Testing whether energies add for a quartic potential on the line

(a) A particle on the line has H = −d²/dx² + V with V = x⁴/4 + |x|³/2 + 2x² (ħ²/2m = 1). E₀ is its lowest energy. The ground state has no node, so work among even states. By symmetry all formulas are written for x > 0. Let e₁ and e₂ be the corresponding energies with V replaced by V₁ = x⁴/4 and by V₂ = x³/2 + 2x². Prove or refute the claim E₀ ≥ e₁ + e₂.
(b) A particle on the line has H = −d²/dx² + V with V = x⁴/4 + |x|³/2 + 2x² (ħ²/2m = 1). E₀ is its lowest energy among odd states. Writing ψ = xf(|x|) makes f a radial function in 3 dimensions, with ∇²f = f″ + 2f′/x and weight x². Below, x stands for |x|. Let e₁ and e₂ be the corresponding energies with V replaced by V₁ = x⁴/4 and by V₂ = x³/2 + 2x². Prove or refute the claim E₀ ≥ e₁ + e₂.

Bounds are rounded outwards (lower ones down, upper ones up). Percentages and bounds on e₁ + e₂ come from the rounded numbers as printed.

(a) Adding the two Hamiltonians counts the kinetic energy twice, so the claim is not automatic. For real W(x), integrating ‖ψ′ + Wψ‖² by parts gives H = A†A + U, with A = d/dx + W and U = V + W′ − W² (W(0) = 0 leaves no boundary term). As A†A ≥ 0, H ≥ inf U, and a number lies under U if the difference can be written with no negative term.

For V₁. With W = ax, U = x⁴/4 − a²x² + a, and inf U is largest near a = 0.630. For W = 2x/3,
  W′ = 2/3 and W² = 4x²/9
  U = x⁴/4 − 4x²/9 + 2/3
  U − 38/81 = x⁴/4 − 4x²/9 + 16/81 = (1/4)(x² − 8/9)² ≥ 0
so e₁ ≥ 38/81 > 0.46.

For V₂. With W = ax, U = x³/2 + (2 − a²)x² + a, and inf U is largest near a = 1.56. For W = 3x/2,
  W′ = 3/2 and W² = 9x²/4
  U = x³/2 − x²/4 + 3/2
  U − 161/108 = x³/2 − x²/4 + 1/108 = (x − 1/3)²(x/2 + 1/12) ≥ 0
so e₂ ≥ 161/108 > 1.49.

For V. The state ψ = e^(−a²x²/2) has ⟨xⁿ⁺²⟩/⟨xⁿ⟩ = (n + 1)/(2a²) and ⟨x⟩ = 1/(√π·a), and kinetic energy a²/2. So ⟨H⟩ = a²/2 + 3/(16a⁴) + 1/(2√π·a³) + 1/a², which has a minimum near a = 1.32, and a = 4/3 gives E₀ ≤ 8/9 + 243/4096 + 27/(128√π) + 9/16 < 1.63.

So E₀ ≤ 1.63 < 1.95 ≤ e₁ + e₂, and the claim is false. Numerically (uncertified) e₁ ≈ 0.668, e₂ ≈ 1.564 and E₀ ≈ 1.628, so the sum is off by 37% of the zero-point energy.

(b) For real W(x), integrating ‖f′ + Wf‖² by parts gives H = A†A + U, with A = d/dx + W and U = V + div W − W², where div W = W′ + 2W/x (it is enough to treat f that vanish near x = 0).

For V₁. With W = ax, U = x⁴/4 − a²x² + 3a, and inf U is largest near a = 0.909. For W = x,
  div W = 3 and W² = x²
  U = x⁴/4 − x² + 3
  U − 2 = x⁴/4 − x² + 1 = (1/4)(x² − 2)² ≥ 0
so e₁ ≥ 2.

For V₂. With W = ax, U = x³/2 + (2 − a²)x² + 3a, and inf U is largest near a = 1.65. For W = 5x/3,
  div W = 5 and W² = 25x²/9
  U = x³/2 − 7x²/9 + 5
  U − 47/10 = x³/2 − 7x²/9 + 3/10 = (x − 1)²(x/2 + 3/16) + (5/144)(x − 9/5)² ≥ 0
so e₂ ≥ 47/10 = 4.7.

For V. The state f = e^(−a²x²/2) has ⟨xⁿ⁺²⟩/⟨xⁿ⟩ = (n + 3)/(2a²) and ⟨x⟩ = 2/(√π·a), and kinetic energy 3a²/2. So ⟨H⟩ = 3a²/2 + 15/(16a⁴) + 2/(√π·a³) + 3/a², which has a minimum near a = 1.37, and a = 4/3 gives E₀ ≤ 8/3 + 1215/4096 + 27/(32√π) + 27/16 < 5.13.

So E₀ ≤ 5.13 < 6.70 ≤ e₁ + e₂, and the claim is false. Numerically (uncertified) e₁ ≈ 2.394, e₂ ≈ 4.822 and E₀ ≈ 5.113, so the sum is off by 41% of the height above the bottom of the well.